Coupled CH₃ and CD₃ tops in 1-bromo-2-methylpropane

In 1-bromo-2-methylpropane (SMILES CC(C)CBr), with the dihedral Br–C–C–H near 55°, top 1 is a CH₃ on C and top 2 a CD₃ on C, with top 2 nearer to the Br atom. Let φᵢ be top i's angle from the potential's minimum, right-handed about the bond that points out to it. With pᵢ = −i∂/∂φᵢ, yᵢ = 1 − cos 3φᵢ and sᵢ = sin 3φᵢ, the model on the torus is, in cm⁻¹,

H = 5.44p₁² + 2.68p₂² + 582y₁ + 563y₂ + 63y₁y₂ − 92s₁s₂.

The potential was fitted to MP2/def2-TZVP energies of relaxed structures (rms error 6 cm⁻¹), and the kinetic terms come from the moments of inertia; the rounded numbers define H. Each pᵢ is conserved modulo 3. Let E(σ₁,σ₂) be the lowest level with pᵢ ≡ σᵢ, and bound E(0,0), E(1,0), E(0,1), E(1,1) and E(1,−1) well enough to order them. All claims are about this model, not about experiment.

Bounds, including derived ones and the separated tops' levels, are rounded outwards (lower ones down, upper ones up), unless marked ≈. The percentage comes from the printed numbers.

First separate the tops, using 63y₁y₂ ≥ 0 and −92s₁s₂ ≥ −46(s₁² + s₂²). Then H ≥ h₁ + h₂, with h₁ = 5.44p₁² + 582y₁ − 46s₁² and h₂ = 2.68p₂² + 563y₂ − 46s₂². Plane waves with a bounded tail give their two lowest levels from below: h₁ has 107.949 and 320.156 for σ = 0, and 107.949 and 320.155 for σ = ±1; h₂ has 74.656 and 222.355 for σ = 0, and 74.656 and 222.355 for σ = ±1. The sum of the two tops' lowest levels bounds a sector's lowest level. The smaller sum with one top excited, β, bounds its next level.

In every sector the separable bound is 182.605, and β = 330.304.

Against the upper bound E(0,0) ≤ 197.056967 found below, this is 14.5 too low (7.4% of E(0,0), in 400 ms), whereas the product state closest to the last Ritz vector below gives E(0,0) ≤ 197.56, 0.50 higher. Switching on one coupling at a time (uncertified), 63y₁y₂ moves the level by 0.47 and leaves a slack of 0.47; −92s₁s₂ moves the level by −0.50 and leaves a slack of 14.

In waves with pᵢ = σᵢ + 3kᵢ, the diagonal is the kinetic energy plus 1208, and the elements for a step in (p₁, p₂) are −322.5 for ±(3, 0), −313 for ±(0, 3), 38.75 for ±(3, 3) and −7.25 for ±(3, −3). Keep |kᵢ| ≤ M. The Ritz vector's mean and variance, evaluated exactly, go into Temple's inequality with β. In the table it first beats the separable bound at M = 4, where it is 197.468 − 412.67/(330.304 − 197.468) ≈ 194.36 for E(0,0). Differences between sectors are taken before the levels' bounds are rounded.

M | E(0,0) | E(1,0) − E(0,0) | E(0,1) − E(0,0) | E(1,1) − E(1,−1) | time
1 | no bound | no bound | no bound | no bound | 10 ms
2 | [38, 231] | [−201, 194] | [−196, 194] | [−209, 209] | 20 ms
3 | [174, 202] | [−30, 28] | [−29, 28] | [−32, 32] | 30 ms
4 | [194.3, 197.5] | [−3.4, 3.2] | [−3.6, 3.3] | [−4.1, 4.1] | 60 ms
5 | [196.85, 197.09] | [−0.25, 0.24] | [−0.31, 0.25] | [−0.34, 0.34] | 80 ms
6 | [197.047, 197.058] | [−0.012, 0.011] | [−0.017, 0.012] | [−0.018, 0.018] | 100 ms
7 | [197.05665, 197.05699] | [−0.00033, 0.00034] | [−0.00058, 0.00035] | [−0.0006, 0.0006] | 200 ms
8 | [197.056960, 197.056968] | [0.1×10⁻⁵, 1.5×10⁻⁵] | [−1.4×10⁻⁵, 0.8×10⁻⁵] | [−1.4×10⁻⁵, 1.4×10⁻⁵] | 200 ms
9 | [197.056966, 197.056967] | [7.64×10⁻⁶, 7.83×10⁻⁶] | [−2.1×10⁻⁷, 1.1×10⁻⁷] | [−2.2×10⁻⁷, 2.2×10⁻⁷] | 400 ms
10 | [197.056966, 197.056967] | [7.7357×10⁻⁶, 7.7376×10⁻⁶] | [0.2×10⁻⁹, 3.5×10⁻⁹] | [−2.3×10⁻⁹, 2.3×10⁻⁹] | 400 ms
11 | [197.056966, 197.056967] | [7.7366×10⁻⁶, 7.7367×10⁻⁶] | [2.436×10⁻⁹, 2.461×10⁻⁹] | [−1.8×10⁻¹¹, 1.8×10⁻¹¹] | 400 ms
12 | [197.056966, 197.056967] | [7.7366×10⁻⁶, 7.7367×10⁻⁶] | [2.4537×10⁻⁹, 2.4539×10⁻⁹] | [−1.1×10⁻¹³, 1.1×10⁻¹³] | 700 ms
13 | [197.056966, 197.056967] | [7.7366×10⁻⁶, 7.7367×10⁻⁶] | [2.4538×10⁻⁹, 2.4539×10⁻⁹] | [−5.0×10⁻¹⁶, 3.5×10⁻¹⁶] | 900 ms

The sign of E(1,0) − E(0,0) is fixed at M = 8, the sign of E(0,1) − E(0,0) is fixed at M = 10 and the sign of E(1,1) − E(1,−1) stays open. The splitting E(1,0) − E(0,0) is 231.93 to 231.95 kHz. For independent tops the splittings would add; here the mean of E(1,±1) departs from that by an amount in [−4×10⁻¹⁶, 8×10⁻¹⁶].

Gaps and ratios use the printed bounds unless stated. Intermediate decimals and uncertified values are each rounded from full precision. The conclusions use the row M = 13.